A moment hierarchy for spins 1/2 on a trivalent cage of 6 quadrilaterals and 9 hexagons

All 26 sites have spin s = 1/2. H = Σ J Sᵢ·Sⱼ over 39 bonds:
J = 1 on the path 1–2–…–26, 1–6, 1–14, 2–5, 3–12, 4–9, 7–16, 8–21, 10–23, 11–24, 13–26, 15–18, 17–20, 19–26, 22–25
It has 6.7×10⁷ states and 12 site symmetries. Enclose its ground-state energy E₀.

Bounds are rounded outwards (lower ones down, upper ones up). Gaps and percentages come from the printed bounds.

Luttinger–Tisza. The matrix J has det(x − J) = (x + 3)(x + 1)(x − 1)(x − 3)(x³ − x² − 3x + 1)(x³ + x² − 3x − 1)(x⁴ + 3x³ − x² − 5x + 1)²(x⁴ − 3x³ − x² + 5x + 1)². Its lowest eigenvalue is −3, so J + μ ⪰ 0 for μ = 3. Then H + ½Σ μSᵢ² is a sum of squares, and E₀ ≥ −½Σ μ s(s+1) = −½(26×3×0.75) ≥ −29.250. With s² instead, unentangled states have ⟨H⟩ ≥ −9.750.

Or split H into solvable pieces and their symmetry images, and add up the minima. S(A) sums the spins on the sites A:
  0.5 S₁·S(2,6,14) ≥ −0.5×(1/2)×(3/2 + 1) = −0.625 [12 images]
  0.5 S₂·S(1,3,5) ≥ −0.5×(1/2)×(3/2 + 1) = −0.625 [6 images]
  0.5 S₇·S(6,8,16) ≥ −0.5×(1/2)×(3/2 + 1) = −0.625 [6 images]
  0.5 S₈·S(7,9,21) ≥ −0.5×(1/2)×(3/2 + 1) = −0.625; likewise S₁₃·S(12,14,26)
Pairs in several pieces get their full J: 2×0.5 = 1 on 1–2, 1–6, 1–14, 2–5, 7–8 (and pairs equivalent by symmetry). So E₀ ≥ −12×0.625 − 6×0.625 − 6×0.625 − 2×0.625 = −16.25. Luttinger–Tisza's optimum would make 0.5 S₁·S(2,6,14) ≈ −1.12, below its minimum.

Singlets on 1–6, 2–5, 3–12, 4–9, 7–16, 8–21, 10–23, 11–24, 13–26, 14–15, 17–20, 18–19, 22–25 give E₀ ≤ −13×0.75 = −9.75.

Matrix-product states of spin 0 keeping 10, 30, 100 and 300 multiplets (14 s) certify E₀ ≤ −14.458, −14.604, −14.622 and −14.622. From below, minimize ⟨H⟩ over moments that obey ⟨O†O⟩ ≥ 0 for O in a growing span of operators, and two commutator conditions that any ground state meets. Quadratics are Sᵢ·Sⱼ, Sᵢ×Sⱼ and the symmetric traceless tensors SᵢᵃSⱼᵇ. Gaps are relative to the best trial energy, −14.622:
  the identity and the 26 spins, which is Luttinger–Tisza with the best μ (38 moments, <0.1 s): E₀ ≥ −29.250, gap 100%
  + quadratics on the 39 bonds (239 moments, 0.2 s): E₀ ≥ −15.415, gap 5.4%
  + quadratics on 105 pairs within distance 2 (1207 moments, 3 s): E₀ ≥ −15.274, gap 4.5%
  + ⟨[H, Sᵢ·Sⱼ×Sₖ]⟩ = 0 on connected sites (1207 moments, 4 s): E₀ ≥ −15.273, gap 4.5%
  + ⟨[O†, [H, O]]⟩ ≥ 0 on bonds (1207 moments, 4 s): E₀ ≥ −15.123, gap 3.4%
  + Sᵢ(Sⱼ·Sₖ) and Sᵢ·Sⱼ×Sₖ on connected sites (4400 moments, 41 s): E₀ ≥ −14.781, gap 1.1%
So −0.5685 ≤ E₀/26 ≤ −0.5623. Entanglement gains at least −9.75 + 14.622 = 4.872, and the enclosure's width, 0.159, is 3.3% of that.

The quadratics gain 13.976 in reaching −15.274. That bound barely changes without Sᵢ·Sⱼ, falls to −15.722 (3% of the gain lost) without Sᵢ×Sⱼ and barely changes without the tensors.

Uncertified mean ⟨Sᵢ·Sⱼ⟩ in the last relaxation (trial state in brackets), for 87 of the 325 pairs:
  distance 1: −0.378 (−0.374) on 12 pairs like 1–2, −0.401 (−0.399) on 6 pairs like 1–6, −0.364 (−0.357) on 12 pairs like 1–14, −0.411 (−0.410) on 3 pairs like 2–5, −0.374 (−0.370) on 6 pairs like 7–8
  distance 2: 0.191 (0.183) on 6 pairs like 1–3, 0.222 (0.217) on 12 pairs like 1–5
  distance 3: −0.187 (−0.176) on 6 pairs like 1–4
  distance 4: 0.169 (0.143) on 12 pairs like 1–9
  distance 5: −0.146 (−0.122) on 12 pairs like 1–10
The pieces' gap of 11% arises as the trial state's unrounded correlations give 0.5 S₁·S(2,6,14) ≈ −0.57 against −0.625, 0.5 S₂·S(1,3,5) ≈ −0.58 against −0.625, 0.5 S₇·S(6,8,16) ≈ −0.54 against −0.625 and 0.5 S₈·S(7,9,21) ≈ −0.55 against −0.625.

With ⟨H⟩ at most the trial energy, quadratics and commutators certify that in any ground state ⟨Sᵢ·Sⱼ⟩, averaged over the 12 pairs like 1–14, is in [−0.419, −0.286], below the unentangled limit −0.25. Likewise S(S+1) ≤ 6.9, so the total spin is at most 2. As no loop is frustrated, Lieb–Mattis does better, and gives exactly 0.